Li₃H⁹⁺ as an irregular planar cluster: a lower bound from the local energy, built term by term

An electron moves around these fixed nuclei, with positions (x, y, z) in bohr:
  1: charge 1 at (−0.1, −0.8, 0)
  2: charge 3 at (1.2, −0.4, 0)
  3: charge 3 at (−1.1, −0.4, 0)
  4: charge 3 at (−0.1, 0.7, 0)
E is the ground-state energy. In atomic units, without the constant repulsion between the nuclei, H = −∇²/2 + V, where V is the sum over the nuclei of −(charge)/(distance from the nucleus). Write Δ for ∇².
A variational calculation with many Gaussians gives E ≈ −9.321 (computed). The task is to prove a lower bound without a basis set.

Terms that are alike share a coefficient, and are written as sums:
  Σ is over all the nuclei
  Σ_A is over nucleus 1
  Σ_B is over nucleus 2
  Σ_C is over nucleus 3
  Σ_D is over nucleus 4
  Σ_K is over the pair (1, 3), 1.1 apart
  Σ_L is over the pair (1, 2), 1.4 apart
  Σ_M is over the pair (1, 4), 1.5 apart
  Σ_N is over the pair (3, 4), 1.5 apart
  Σ_O is over the pair (2, 4), 1.7 apart
  Σ_T is over the triple (1, 3, 4)
  Σ_U is over the triple (1, 2, 4)
Inside a sum, a, b and d are the electron's distances from the first, second and third nucleus. So |∇a| = 1 and Δa = 2/a, and c = ∇a·∇b is the cosine of the angle between the directions to the two nuclei. Also r² = x² + y² + z².

The local energy of φ = exp(−S) is
  W = Hφ/φ = V + ΔS/2 − |∇S|²/2.
For any state ψ, integration by parts gives ⟨ψ|H − W|ψ⟩ = ∫|∇ψ − ψ∇φ/φ|²/2 ≥ 0, so E ≥ inf W (Barta's inequality). Here S must be finite inside the region. It may have cusps, but no kink across a surface, which would add a delta function to W. W is concave in the coefficients of S, so optimizing them is a convex problem with one constraint for each configuration, and only a few constraints are active. Adding a multiple of f to S changes W at the rate Δf/2 − ∇S·∇f. It can raise the best bound by at most its coefficient times the sum of these rates, weighted by the active constraints' Lagrange multipliers. Limits are for ε → 0⁺. Where W diverges, the constraint is that its leading coefficient is not negative, and the rates are those of that coefficient. The rates use the printed coefficients. Multipliers and optimized values are only computed. The multipliers add up to 1, apart from those where W diverges, and negligible ones are left out. “Proved” means that W ≥ the bound was verified for all configurations by interval arithmetic on boxes, with 1/r as a coordinate far away, and with each pole bounded through its coefficient. Proved bounds are rounded down, and the gaps and their percentages come from the bounds and E as printed.

Start with S = α Σ_A(a) + β Σ_B(a) + γ Σ_C(a) + δ Σ_D(a), a product of orbitals on all the nuclei. W's poles at the nuclei must not be negative, so α ≥ 1, β ≥ 3, γ ≥ 3 and δ ≥ 3. But far away all the ∇a are parallel, so |∇S|² tends to at least 100, and the best bound is only −50. S needs each cusp only near its own nucleus.

Each new term comes from a scan of simple ones, with additive constants sized from the variational calculation. Every candidate in turn is added, with all the coefficients roughly optimized, and one is picked by how close its bound comes to the computed E, with a penalty for a long formula. The other candidates shown are sampled afterwards, favouring those that gain, but leaving out any that beat it or nearly tie. Pairs of the candidates shown are tried too, though some may be skipped. A pair is kept only if it looks clearly better than those tried that include the term picked and have no tiny coefficient. The search also tries dropping a term that it added earlier, or changing any additive constant in it. These tries are reported only when they are adopted.

Round 1. About 430 candidates are tried for a term ηf, including these:
  f = (x³ − 3xy²)/(0.5 + r²)², Δf = −36x³/(0.5 + r²)³ + 108xy²/(0.5 + r²)³ + 24r²x³/(0.5 + r²)⁴ − 72r²xy²/(0.5 + r²)⁴.
  f = ln(Σ_A(exp(−4a)) + 0.7 Σ_B(exp(−4a)) + Σ_C(exp(−4a)) + Σ_D(exp(−4a))).
  f = ln(Σ(exp(−2.5a))), for which, with m for the sum, ∇m = Σ((−2.5 exp(−2.5a))∇a), Δm = Σ((6.25 − 5/a) exp(−2.5a)) and Δf = Δm/m − |∇m|²/m².
  f = ln(Σ_A(exp(−4a)) + 1.5 Σ_B(exp(−4a)) + Σ_C(exp(−4a)) + Σ_D(exp(−4a))).
With all the coefficients optimized again:
  f | best η | bound
  (x³ − 3xy²)/(0.5 + r²)² | no gain (meaning under about 1% of what is left to gain)
  ln(Σ_A(exp(−4a)) + 0.7 Σ_B(exp(−4a)) + Σ_C(exp(−4a)) + Σ_D(exp(−4a))) | −0.63 | −10.9
  ln(Σ(exp(−2.5a))) | −1.2 | −10.0
  ln(Σ_A(exp(−4a)) + 1.5 Σ_B(exp(−4a)) + Σ_C(exp(−4a)) + Σ_D(exp(−4a))) | −0.63 | −10.9
Keep ln(Σ(exp(−2.5a))), so that S = α Σ_A(a) + β Σ_B(a) + γ Σ_C(a) + δ Σ_D(a) + η ln(Σ(exp(−2.5a))).
With η = −1.2, δ = 0.2, γ = 0.4, β = 0.27 and α = −0.12, E ≥ −10.01 is proved, which leaves a gap of 0.69 to the computed E.
At the optimum, the active constraints are:
  (1) (−0.01, 0.13, 0.36), 0.68 from nucleus 4: multiplier 0.55
  (2) (−1.23, −0.59, 0), 0.23 from nucleus 3: multiplier 0.18
  (3) (−0.26, 0.1, 0.39), 0.73 from nucleus 4: multiplier 0.15
  (4) (−0.06, 0.85, 0), 0.16 from nucleus 4: multiplier 0.12

Round 2. About 420 candidates are tried for a term ζf, including these:
  f = Σ_N(ln(a² + b²)), Δf = Σ_N(12/(a² + b²) − 4a²/(a² + b²)² − 4b²/(a² + b²)² − 8abc/(a² + b²)²).
  f = Σ_M((a − b)³), Δf = Σ_M(−6a²/b + 30a + 6b²/a − 30b − 12ac + 12bc).
  f = ln(0.03 Σ_A(exp(−1.5a)) + Σ_B(exp(−1.5a)) + Σ_C(exp(−1.5a)) + Σ_D(exp(−1.5a))).
  f = Σ_U(1/(a + b + d)).
  f = ln(5 Σ_A(exp(−1.5a)) + Σ_B(exp(−1.5a)) + Σ_C(exp(−1.5a)) + Σ_D(exp(−1.5a))).
  f = ln(Σ_A(exp(−1.5a)) + Σ_B(exp(−1.5a)) + Σ_C(exp(−1.5a)) + 2 Σ_D(exp(−1.5a))).
With all the coefficients optimized again:
  f | rates at (1), (2), (3), (4) | weighted sum | best ζ | bound
  Σ_N(ln(a² + b²)) | 0.38, −3.5, 1.3, −2.9 | −0.57 | −0.030 | −9.98
  Σ_M((a − b)³) | 3.2, 0.33, 2.4, −38 | −2.4 | −0.032 | −9.95
  ln(0.03 Σ_A(exp(−1.5a)) + Σ_B(exp(−1.5a)) + Σ_C(exp(−1.5a)) + Σ_D(exp(−1.5a))) | 0.30, −0.46, 0.28, −3.0 | −0.24 | −1.6 | −9.75
  Σ_U(1/(a + b + d)) | −0.137, 0.264, −0.0153, 0.255 | 0.00048 | no gain
  ln(5 Σ_A(exp(−1.5a)) + Σ_B(exp(−1.5a)) + Σ_C(exp(−1.5a)) + Σ_D(exp(−1.5a))) | −0.25, 0.81, −0.032, −0.77 | −0.089 | −0.40 | −9.98
  ln(Σ_A(exp(−1.5a)) + Σ_B(exp(−1.5a)) + Σ_C(exp(−1.5a)) + 2 Σ_D(exp(−1.5a))) | 0.24, 0.36, 0.24, −3.3 | −0.16 | −0.89 | −9.86
Keep ln(0.03 Σ_A(exp(−1.5a)) + Σ_B(exp(−1.5a)) + Σ_C(exp(−1.5a)) + Σ_D(exp(−1.5a))), so that S = α Σ_A(a) + β Σ_B(a) + γ Σ_C(a) + δ Σ_D(a) + η ln(Σ(exp(−2.5a))) + ζ ln(0.03 Σ_A(exp(−1.5a)) + Σ_B(exp(−1.5a)) + Σ_C(exp(−1.5a)) + Σ_D(exp(−1.5a))).
With ζ = −1.5, η = −0.45, δ = 0.1, γ = 0.03, β = 0.009 and α = 0.05, E ≥ −9.76 is proved, which leaves a gap of 0.44.
At the optimum, the active constraints are:
  (1) (−0.078, 0.532, 0.355), 0.39 from nucleus 4: multiplier 0.77
  (2) (−0.11, 0.9, 0), 0.20 from nucleus 4: multiplier 0.16
  (3) (−1.16, −0.58, 0), 0.19 from nucleus 3: multiplier 0.07

Round 3. About 410 candidates are tried for a term κf, including these:
  f = x²/√(0.2 + r²), Δf = −7x²/((0.2 + r²)√(0.2 + r²)) + 3r²x²/((0.2 + r²)²√(0.2 + r²)) + 2/√(0.2 + r²).
  f = Σ_T(ln(a + b + d)).
  f = Σ_O(b/(2 + a)), Δf = Σ_O(2/(b(2 + a)) − 2b/(a(2 + a)²) − 2c/(2 + a)² + 2b/(2 + a)³).
  f = x²/(0.5 + r²), Δf = 2/(0.5 + r²) − 14x²/(0.5 + r²)² + 8r²x²/(0.5 + r²)³.
  f = Σ_O(b/(0.5 + a)), Δf = Σ_O(2/(b(0.5 + a)) − 2b/(a(0.5 + a)²) − 2c/(0.5 + a)² + 2b/(0.5 + a)³).
With all the coefficients optimized again:
  f | rates at (1), (2), (3) | weighted sum | best κ | bound
  x²/√(0.2 + r²) | 1.3, 0.97, −1.0 | 1.1 | 0.096 | −9.67
  Σ_T(ln(a + b + d)) | 0.033, −1.3, −0.54 | −0.22 | −0.25 | −9.71
  Σ_O(b/(2 + a)) | −0.018, 0.38, −0.52 | 0.011 | no gain
  x²/(0.5 + r²) | 1.1, 0.75, −0.22 | 0.95 | 0.12 | −9.66
  Σ_O(b/(0.5 + a)) | −0.014, 0.61, −0.69 | 0.039 | no gain
Keep x²/(0.5 + r²), so that S = α Σ_A(a) + β Σ_B(a) + γ Σ_C(a) + δ Σ_D(a) + η ln(Σ(exp(−2.5a))) + ζ ln(0.03 Σ_A(exp(−1.5a)) + Σ_B(exp(−1.5a)) + Σ_C(exp(−1.5a)) + Σ_D(exp(−1.5a))) + κx²/(0.5 + r²).
With κ = 0.12, ζ = −1.6, η = −0.42, δ = 0.07, γ = 0.08, β = 0.04 and α = −0.03, E ≥ −9.66 is proved, which leaves a gap of 0.34.
At the optimum, the active constraints are:
  (1) (−0.22, 0.55, 0.32), 0.37 from nucleus 4: multiplier 0.34
  (2) (0.2, 0.73, 0), 0.30 from nucleus 4: multiplier 0.29
  (3) (−0.38, 0.76, 0), 0.29 from nucleus 4: multiplier 0.22
  (4) (−1, −0.7, 0), 0.32 from nucleus 3: multiplier 0.15

Round 4. About 410 candidates are tried for a term νf, including these:
  f = ln(Σ(1/(2 + a))), for which, with m for the sum, ∇m = Σ((−1/(2 + a)²)∇a), Δm = Σ(2/(2 + a)³ − 2/(a(2 + a)²)) and Δf = Δm/m − |∇m|²/m².
  f = Σ_N(ln(a² + b²)).
  f = x²/√(0.05 + r²), Δf = −7x²/((0.05 + r²)√(0.05 + r²)) + 3r²x²/((0.05 + r²)²√(0.05 + r²)) + 2/√(0.05 + r²).
  f = Σ_L(ln(0.5 + (a − b)²)), Δf = Σ_L(4(a − b)/(a(0.5 + (a − b)²)) − 4(a − b)/(b(0.5 + (a − b)²)) + 4(1 − c)/(0.5 + (a − b)²) + 8(a − b)²(c − 1)/(0.5 + (a − b)²)²).
  f = ln(Σ_A(exp(−6a)) + Σ_B(exp(−6a)) + 0.7 Σ_C(exp(−6a)) + Σ_D(exp(−6a))).
  f = Σ_N(1/(a² + b²)), Δf = Σ_N(−12/(a² + b²)² + 8a²/(a² + b²)³ + 8b²/(a² + b²)³ + 16abc/(a² + b²)³).
  f = ln(Σ(1/(2 + a)⁴)), for which, with m for the sum, ∇m = Σ((−4/(2 + a)⁵)∇a), Δm = Σ(20/(2 + a)⁶ − 8/(a(2 + a)⁵)) and Δf = Δm/m − |∇m|²/m².
With all the coefficients optimized again:
  f | rates at (1), (2), (3), (4) | weighted sum | best ν | bound
  ln(Σ(1/(2 + a))) | −0.0074, 0.075, 0.10, −0.0073 | 0.040 | 2.3 | −9.585
  Σ_N(ln(a² + b²)) | 1.6, −2.5, 2.0, −2.2 | −0.071 | no gain
  x²/√(0.05 + r²) | 0.73, −0.28, −1.3, 1.2 | 0.061 | no gain
  Σ_L(ln(0.5 + (a − b)²)) | −0.19, 1.0, −1.2, −1.7 | −0.29 | no gain
  ln(Σ_A(exp(−6a)) + Σ_B(exp(−6a)) + 0.7 Σ_C(exp(−6a)) + Σ_D(exp(−6a))) | −0.34, −2.1, −3.2, 0.40 | −1.4 | −0.017 | −9.634
  Σ_N(1/(a² + b²)) | −0.37, 1.1, −0.57, 1.1 | 0.23 | 0.026 | −9.651
  ln(Σ(1/(2 + a)⁴)) | 0.55, 0.38, 0.21, 0.33 | 0.39 | 0.24 | −9.593
Keep ln(Σ(1/(2 + a))), so that S = α Σ_A(a) + β Σ_B(a) + γ Σ_C(a) + δ Σ_D(a) + η ln(Σ(exp(−2.5a))) + ζ ln(0.03 Σ_A(exp(−1.5a)) + Σ_B(exp(−1.5a)) + Σ_C(exp(−1.5a)) + Σ_D(exp(−1.5a))) + κx²/(0.5 + r²) + ν ln(Σ(1/(2 + a))).
With ν = 2.3, κ = 0.09, ζ = −1.7, η = −0.47, δ = 0.19, γ = 0.14, β = 0.105 and α = 0.205, E ≥ −9.6 is proved, which leaves a gap of 0.28.
At the optimum, the active constraints with the largest multipliers, apart from those where W diverges, are:
  (1) (−0.24, 0.2, 0), 0.52 from nucleus 4: multiplier 0.404
  (2) (0.22, 0.85, 0), 0.35 from nucleus 4: multiplier 0.33
  (3) (−0.36, 0.87, 0), 0.31 from nucleus 4: multiplier 0.13
  (4) (−1.25, −0.47, 0), 0.17 from nucleus 3: multiplier 0.06

Round 5. About 400 candidates are tried for a term τf, including these:
  f = ln(Σ_A(exp(−2.5a)) + 0.5 Σ_B(exp(−2.5a)) + Σ_C(exp(−2.5a)) + Σ_D(exp(−2.5a))).
  f = Σ_N(ln(a + b)), Δf = Σ_N(2/(a(a + b)) + 2/(b(a + b)) − 2(1 + c)/(a + b)²).
  f = Σ_K(b/(0.2 + a)), Δf = Σ_K(2/(b(0.2 + a)) − 2b/(a(0.2 + a)²) − 2c/(0.2 + a)² + 2b/(0.2 + a)³).
  f = Σ_O(a/(2 + b)), Δf = Σ_O(2/(a(2 + b)) − 2a/(b(2 + b)²) − 2c/(2 + b)² + 2a/(2 + b)³).
  f = ln(Σ_A(exp(−2.5a)) + Σ_B(exp(−2.5a)) + Σ_C(exp(−2.5a)) + 5 Σ_D(exp(−2.5a))).
With all the coefficients optimized again:
  f | best τ | bound
  ln(Σ_A(exp(−2.5a)) + 0.5 Σ_B(exp(−2.5a)) + Σ_C(exp(−2.5a)) + Σ_D(exp(−2.5a))) | −0.98 | −9.548
  Σ_N(ln(a + b)) | no gain
  Σ_K(b/(0.2 + a)) | −0.012 | −9.573
  Σ_O(a/(2 + b)) | 0.16 | −9.577
  ln(Σ_A(exp(−2.5a)) + Σ_B(exp(−2.5a)) + Σ_C(exp(−2.5a)) + 5 Σ_D(exp(−2.5a))) | −0.11 | −9.542
Keep ln(Σ_A(exp(−2.5a)) + Σ_B(exp(−2.5a)) + Σ_C(exp(−2.5a)) + 5 Σ_D(exp(−2.5a))), so that S = α Σ_A(a) + β Σ_B(a) + γ Σ_C(a) + δ Σ_D(a) + η ln(Σ(exp(−2.5a))) + ζ ln(0.03 Σ_A(exp(−1.5a)) + Σ_B(exp(−1.5a)) + Σ_C(exp(−1.5a)) + Σ_D(exp(−1.5a))) + κx²/(0.5 + r²) + ν ln(Σ(1/(2 + a))) + τ ln(Σ_A(exp(−2.5a)) + Σ_B(exp(−2.5a)) + Σ_C(exp(−2.5a)) + 5 Σ_D(exp(−2.5a))).
With τ = −0.1, ν = 2.37, κ = 0.09, ζ = −1.7, η = −0.383, δ = 0.16, γ = 0.14, β = 0.103 and α = 0.21, E ≥ −9.56 is proved, which leaves a gap of 0.24.

So far, S = 0.21 Σ_A(a) + 0.103 Σ_B(a) + 0.14 Σ_C(a) + 0.16 Σ_D(a) − 0.383 ln(Σ(exp(−2.5a))) − 1.7 ln(0.03 Σ_A(exp(−1.5a)) + Σ_B(exp(−1.5a)) + Σ_C(exp(−1.5a)) + Σ_D(exp(−1.5a))) + 0.09x²/(0.5 + r²) + 2.37 ln(Σ(1/(2 + a))) − 0.1 ln(Σ_A(exp(−2.5a)) + Σ_B(exp(−2.5a)) + Σ_C(exp(−2.5a)) + 5 Σ_D(exp(−2.5a)))
gives E ≥ −9.56. The gap is 2.6% of the binding energy, −E.

The search went further. Those steps are left out, as each gained little or was not proved, but they did lead to a better bound. The best one proved is E ≥ −9.525, which leaves a gap of 0.20, and comes from
  S = 0.21 Σ_A(a) + 0.1 Σ_B(a) + 0.14 Σ_C(a) + 0.15 Σ_D(a) + 0.31 ln(Σ(exp(−2.5a))) − 1.7 ln(0.03 Σ_A(exp(−1.5a)) + Σ_B(exp(−1.5a)) + Σ_C(exp(−1.5a)) + Σ_D(exp(−1.5a))) + 0.09x²/(0.5 + r²) + 2.3 ln(Σ(1/(2 + a))) − 0.09 ln(Σ_A(exp(−2.5a)) + Σ_B(exp(−2.5a)) + Σ_C(exp(−2.5a)) + 5 Σ_D(exp(−2.5a))) − 0.7 ln(Σ_A(exp(−2.5a)) + 0.5 Σ_B(exp(−2.5a)) + Σ_C(exp(−2.5a)) + Σ_D(exp(−2.5a))).